The three lowest ⁵S° levels of Ar¹⁴⁺, by Lehmann's method

Ar¹⁴⁺ has four electrons around a clamped point nucleus of charge Z = 18. In the continuum, H = Σᵢ(pᵢ²/2 − 18/rᵢ) + Σᵢ<ⱼ 1/rᵢⱼ hartree. The sector ⁵S° has spin 2, L = 0 and odd parity, with multiplets at E₁ ≤ E₂ ≤ …. Enclose E₁, E₂ and E₃.

Bounds and ranges are rounded outwards (lower ends down, upper ends up), with c and η rounded up. Gaps and the last table's ranges come from the printed numbers.

For a large nuclear charge Z, first-order perturbation theory gives:
order as Z → ∞ | configuration | energy | at Z = 18
1 | 1s2p³ | −(7/8)Z² + 1.1694Z | −262.45
2 | 1s2p²3p | −(29/36)Z² + 0.9126Z | −244.57
3 | 1s2p²4p | −(25/32)Z² + 0.7870Z | −238.96
4 | 1s2p²5p | −(77/100)Z² + 0.7272Z | −236.39

Lehmann's method needs a proved count of the ⁵S° levels below some ρ. Bazley's inequality 1/r₁₂ ≥ P(P r₁₂ P)⁻¹P gives solvable Hamiltonians below H, where P projects on pairs from a set of hydrogenic and compact Slater-type orbitals. All omitted orbitals of each l are lowered to the first of them (marked ≥) and feel no repulsion, so the lowest state that uses one is infinitely degenerate, and caps every bound.
orbitals | states | cap (core + omitted orbitals) | E₁ ≥ | E₂ ≥ | E₃ ≥ | E₄ ≥
no repulsion | – | – | −283.5 | −261 | −253.125 | −249.48
1s, 2p–5p | 20 | ⁴Pᵉ + ≥6p at −237.858 | −265.200 | −246.804 | −240.870 | −238.154
1s, 2p–6p + 5 compact | 392 | ⁴Pᵉ + ≥7p at −235.676 | −263.523 | −245.520 | −239.711 | −237.065
1s, 2p–6p + 25 compact | 19421 | ⁴Pᵉ + ≥7p at −235.564 | −263.303 | −245.273 | −239.521 | −236.882
1s, 2p–9p, 3d + 25 compact | 33528 | ⁴Pᵉ + ≥10p at −233.876 | −263.302 | −245.270 | −239.514 | −236.875

From above, 500 Gaussians exp(−Σ aᵢⱼ rᵢ·rⱼ) times u·(v × w), with u, v and w linear in the rᵢ, projected on ⁵S°, give E₁ ≤ −263.265744, E₂ ≤ −245.24433 and E₃ ≤ −239.4874. E₁ and E₂ are at least 17 apart; E₂ and E₃ are at least 5.7 apart; E₃ and E₄ are at least 2.6 apart. So exactly three levels lie below ρ = −236.875.

If (H − x)(H − ρ)/(H + c) is negative on a j-dimensional trial space, with H + c > 0, at least j levels lie between x and ρ. For normalized Ritz vectors ψᵢ with values Uᵢ, the inverse is needed only on Rᵢ = (H − Uᵢ)ψᵢ, and only from above (Goerisch). Split H into kinetic and potential energy, T + V. In this sector H ≥ −263.302, so a dilation gives 0.76T + V ≥ −263.302/0.76. Hence H + c ≥ 0.24(T + 40) for c = 357 ≥ 0.24 × 40 + 263.302/0.76. Heat kernels then give a matrix η ≥ ⟨Rᵢ,(T + 40)⁻¹Rⱼ⟩. As (ρ + c)/0.24 ≤ 501, level i loses about 501ηᵢᵢ/(ρ − Uᵢ) while that is well below the spacings. Otherwise a higher vector's loss can drag down the levels beneath it. The proved bounds solve the whole 3×3 problem, in ball arithmetic.
25 Gaussians (6.1 s):
  U₁ = −263.036, ‖R₁‖² = 11500, η₁₁ = 0.201, proved E₁ ≥ −293.4
  U₂ = −244.731, ‖R₂‖² = 12600, η₂₂ = 0.378, proved E₂ ≥ −267.3
  U₃ = −238.898, ‖R₃‖² = 12700, η₃₃ = 0.409, proved E₃ ≥ −264.0
70 Gaussians (21 s):
  U₁ = −263.249, ‖R₁‖² = 3100, loss ≈ 501 × 0.0145/26.4 = 0.28, proved E₁ ≥ −263.524
  U₂ = −245.219, ‖R₂‖² = 3120, loss ≈ 501 × 0.0191/8.34 = 1.1, proved E₂ ≥ −246.38
  U₃ = −239.461, ‖R₃‖² = 3670, loss ≈ 501 × 0.0186/2.59 = 3.6, proved E₃ ≥ −242.93
200 Gaussians (140 s):
  U₁ = −263.2650, ‖R₁‖² = 627, loss ≈ 501 × 6.87×10⁻⁴/26.4 = 0.013, proved E₁ ≥ −263.2782
  U₂ = −245.2432, ‖R₂‖² = 1100, loss ≈ 501 × 0.00110/8.37 = 0.066, proved E₂ ≥ −245.3089
  U₃ = −239.486, ‖R₃‖² = 1070, loss ≈ 501 × 0.00128/2.61 = 0.25, proved E₃ ≥ −239.731
500 Gaussians (920 s):
  U₁ = −263.265744, ‖R₁‖² = 189, loss ≈ 501 × 4.10×10⁻⁵/26.4 = 7.8×10⁻⁴, proved E₁ ≥ −263.266521
  U₂ = −245.24433, ‖R₂‖² = 216, loss ≈ 501 × 7.11×10⁻⁵/8.37 = 0.0043, proved E₂ ≥ −245.24858
  U₃ = −239.4874, ‖R₃‖² = 333, loss ≈ 501 × 8.96×10⁻⁵/2.61 = 0.017, proved E₃ ≥ −239.5046

Lower bounds with 500 Gaussians, and gaps relative to binding energies of about 31.0, 13.0 and 7.25:
method | E₁ | E₂ | E₃
comparison Hamiltonian | −263.302 (0.12%) | −245.270 (0.20%) | −239.514 (0.37%)
Lehmann without the weight 1/(H + c) | −367 (335%) | −271.8 (204%) | −269.7 (417%)
one vector, ρ = the next comparison level | −263.26679 (0.0034%) | −245.25040 (0.047%) | −239.5046 (0.24%)
one vector, ρ = the bound just proved for the level above | −263.26679 (0.0034%) | −245.25039 (0.047%) | −239.5046 (0.24%)
all three vectors together | −263.266521 (0.0025%) | −245.24858 (0.033%) | −239.5046 (0.24%)
For E₁, moving ρ from −245.270 to −236.875 by including the higher vectors narrows the gap by a factor of 1.3.

Only a core of unnatural parity couples with a free electron to S°. The ⁵S° continuum starts at the lowest ⁴Pᵉ level of Ar¹⁵⁺, which a separate calculation puts in [−232.23643, −232.23629]. The best enclosures follow, with each binding energy also written as 112.5/ν². The last two columns are the trial states', and uncertified.
i | Eᵢ | Eᵢ − E₁ | binding | ν | ⟨Σrᵢ⟩ | repulsion
1 | [−263.266521, −263.265744] | 0 | [31.02931, 31.03024] | [1.904073, 1.904102] | 0.995 | 19.41
2 | [−245.24858, −245.24433] | [18.0171, 18.0222] | [13.0079, 13.0123] | [2.94035, 2.94085] | 1.48 | 15.07
3 | [−239.5046, −239.4874] | [23.761, 23.780] | [7.250, 7.269] | [3.9340, 3.9392] | 2.16 | 13.10